Relaxation rate of a birth–death process with saturable gain

A count n = 0, 1, 2, … rises by one at rate b(n) = 6n + 4(n + 1)/(n + 6) (division + saturable gain) and falls by one at rate d(n) = 0.5n(n + 3) + 8 min(n, 3) (recombination with an excess partner + service). Bound the generator's gap Δ, with no cut-off on n.

Bounds are rounded outwards (lower ones down, upper ones up), and the constant B in Hardy's inequality is rounded up. Percentages come from the printed bounds.

For any observable f, the differences f(n+1) − f(n) decay under a tridiagonal matrix whose row n is −d(n), a(n) = b(n) + d(n+1), −b(n+1). Constants drop out, so its lowest level is Δ. A positive trial vector with successive ratios v(n) gives Chen's Barta-type bound Δ ≥ inf κ(n), κ = a(n) − d(n)/v(n−1) − b(n+1)v(n).
With v = 1, κ = (n³ + 9n² − 10n − 188)/[(n + 6)(n + 7)] for n ≥ 3, and runs 74/21, 65/14, 103/18, −11/9, −2/11, 28/33, …. Its least value is at n = 3, and gives no bound.
With v = 9/8, κ = (2n⁴ + 41n³ + 186n² − 489n − 4086)/[36(n + 6)(n + 7)] for n ≥ 3, and runs 221/84, 4.07, 67/12, −29/36, 7/396, 0.946, …. Its least value is at n = 3, and gives no bound.

From π(n+1)/π(n) = b(n)/d(n+1), the equilibrium π runs 0.90, 0.060, 0.020, 0.0083, 0.0043, 0.0026, …, with median 0. Hardy's inequality gives Δ ≥ 1/(4B), where B is the largest product of a tail's probability and the resistance Σ1/(πb) between it and the median. From the unrounded π, the largest is 0.100 × 1.67 for n ≥ 1. So Δ ≥ 1/(4 × 0.167) ≥ 1.49.

To force κ ≥ x, take p(n) = b(n+1)v(n) from the pivots p(n) = a(n) − x − b(n)d(n)/p(n−1):
n | b | d | a | p at x = 3.05, rounded down | at 3.06, up
0 | 2/3 | 0 | 32/3 | 7.616 | 7.607
1 | 50/7 | 10 | 197/7 | 15.71 | 15.7
2 | 13.5 | 21 | 46.5 | 25.4 | 25.39
3 | 178/9 | 33 | 520/9 | 29.03 | 29.02
4 | 26 | 38 | 70 | 32.91 | 32.9
5 | 354/11 | 44 | 915/11 | 37.1 | 37.09
6 | 115/3 | 51 | 292/3 | 41.58 | 41.57
7 | 578/13 | 59 | 1462/13 | 46.32 | 46.3
8 | 354/7 | 68 | 900/7 | 51.28 | 51.24
9 | 170/3 | 78 | 437/3 | 56.42 | 56.35
10 | 62.75 | 89 | 163.75 | 61.71 | 61.59
11 | 1170/17 | 101 | 3108/17 | 67.13 | 66.91
12 | 674/9 | 114 | 1826/9 | 72.66 | 72.24
13 | 1538/19 | 128 | 4255/19 | 78.29 | 77.46
14 | 87 | 143 | 246 | 84.04 | 82.33
15 | 1954/21 | 159 | 5650/21 | 89.95 | 86.29
16 | 1090/11 | 176 | 3224/11 | 96.15 | 87.93
17 | 2418/23 | 194 | 7317/23 | 102.9 | 83.13
18 | 667/6 | 213 | 2065/6 | 111 | 56.27
19 | 117.2 | 233 | 371.2 | 122.1 | −117.1
20 | 1602/13 | 254 | 5190/13 | 139.8 | –
21 | 3490/27 | 276 | 11563/27 | – | –
As p(20) ≥ b(21), continue with v = 1. Then κ(21 + j) − 3.05 ≥ (20j³ + 1379j² + 30465j + 210524)/[20(j + 27)(j + 28)] ≥ 0, so Δ ≥ 3.05. The pivot −117.1 shows that a finite block has a level at or below 3.06, so Δ ≤ 3.06.

The same two tests, with x optimized:
pivots kept | tail v | Δ ≥ | Δ ≤ | width over the best upper bound | seconds
3 | 9/8 | none | 5.97 | – | 0.1
7 | 1 | 2.82 | 3.96 | 37% | 0.1
10 | 1 | 2.92 | 3.36 | 14% | 0.1
14 | 1 | 3.040 | 3.097 | 1.9% | 0.1
17 | 1 | 3.0522 | 3.0602 | 0.26% | 0.1
21 | 1 | 3.05367 | 3.05403 | 0.012% | 0.1
24 | 1 | 3.05371 | 3.05375 | 0.0013% | 0.1

So 3.05371 ≤ Δ ≤ 3.05375, a width of 0.0013% of the upper bound. Hardy reaches 49% of that bound. The test function n has ⟨b⟩/Var n ≈ 1.88/0.597, about 1.03 times that bound (uncertified).